Exactly solvable pieces for the spin-1/2 Heisenberg model on the simple cubic lattice

Spins 1/2 sit on the infinite simple cubic lattice. Its 3D cell has one site (A), and A(1,0,0) is A shifted by (1,0,0) cells. Each cell's three bonds are equivalent, with J = 1: A–A(1,0,0), A–A(0,1,0), A–A(0,0,1).
H = Σ J Sᵢ·Sⱼ counts each bond once, with ħ = 1. Bound the ground-state energy per site, e.

Decimal bounds are rounded outwards (lower ones down, upper ones up). Gaps and percentages come from the printed numbers.

Let c be the mean of ⟨S·S⟩ over the bonds. There are 3 bonds per site, so e = 3c. An operator inequality on a small piece, averaged over its symmetry copies, constrains c in any state. Minimizing e under such constraints gives a lower bound. A piece's sites are numbered as listed, and a sum of spins shares its letter with its quantum number.

Single bonds allow −3/4 ≤ c ≤ 1/4, so e ≥ −9/4, with the optimum c = −3/4.

Stars.
(a) On the six-arm star {A, A(1,0,0), A(−1,0,0), A(0,1,0), A(0,−1,0), A(0,0,1), A(0,0,−1)}, K = S₂+…+S₇ and T = S₁+K give S₁·K = (1/2)T(T+1) − (1/2)K(K+1) − 3/8, with minimum −2 at (K, T) = (3, 5/2) (next −3/2 at (2, 3/2), then −1 at (1, 1/2)). Its six bonds give 6c ≥ −2, which the last optimum's −9/2 violates.
By (a), e = (1/2)(6c) ≥ −1, now at c = −1/3.

Complete multipartite pieces.
(b) On the square {A, A(1,1,0), A(1,0,0), A(0,1,0)} (opposite corners first), K = S₁+S₂, L = S₃+S₄ and T = K+L give K·L = (1/2)T(T+1) − (1/2)L(L+1) − (1/2)K(K+1), with minimum −2 at (K, L, T) = (1, 1, 0) (next −1 at (1, 1, 1)). Its four bonds give 4c ≥ −2, which the last optimum's −4/3 satisfies.
They gain nothing, as c = −1/3 still satisfies the one inequality kept for these pieces.

Trial states give upper bounds.
Put A up, reversing with each step along the first, second or third axis. Then 3 of 3 bonds are antiparallel, so c = −1/4 and e ≤ −3/4 = −0.75.
On each antiparallel bond, with i up and j down, now apply exp(−2iθ SˣᵢSʸⱼ), and write s = sin θ, u = cos θ. These gates commute, and a partner of spin S shortens a site's mean spin by u^(2S). Summing 2S over a site's partners gives m = 6. With g = uᵐ⁻¹, a gated bond's ⟨S·S⟩ is multiplied by gᵢgⱼ + s(gᵢ + gⱼ):
  c = −(1/4)u¹⁰ − (1/2)su⁵
At s = 0.18, c ≈ −0.2949 and e ≤ −0.8847.

Each row keeps the pieces above it, except in the last column. Gaps run from the exact fractions above to the −0.8847 of the gated state, relative to its magnitude.
pieces added | inequalities kept for these pieces (the strongest for each left side) | e ≥ | gap | e ≥ from these and single bonds
single bonds | 2 | −2.2500 | 154% | −2.2500
stars | 1 | −1.0000 | 13% | −1.0000
complete multipartite pieces | 1 | −1.0000 | 13% | −1.5000
The last column also rests on:
  for complete multipartite pieces, e = (3/4)(4c) ≥ −3/2

So −1.0000 ≤ e ≤ −0.8847.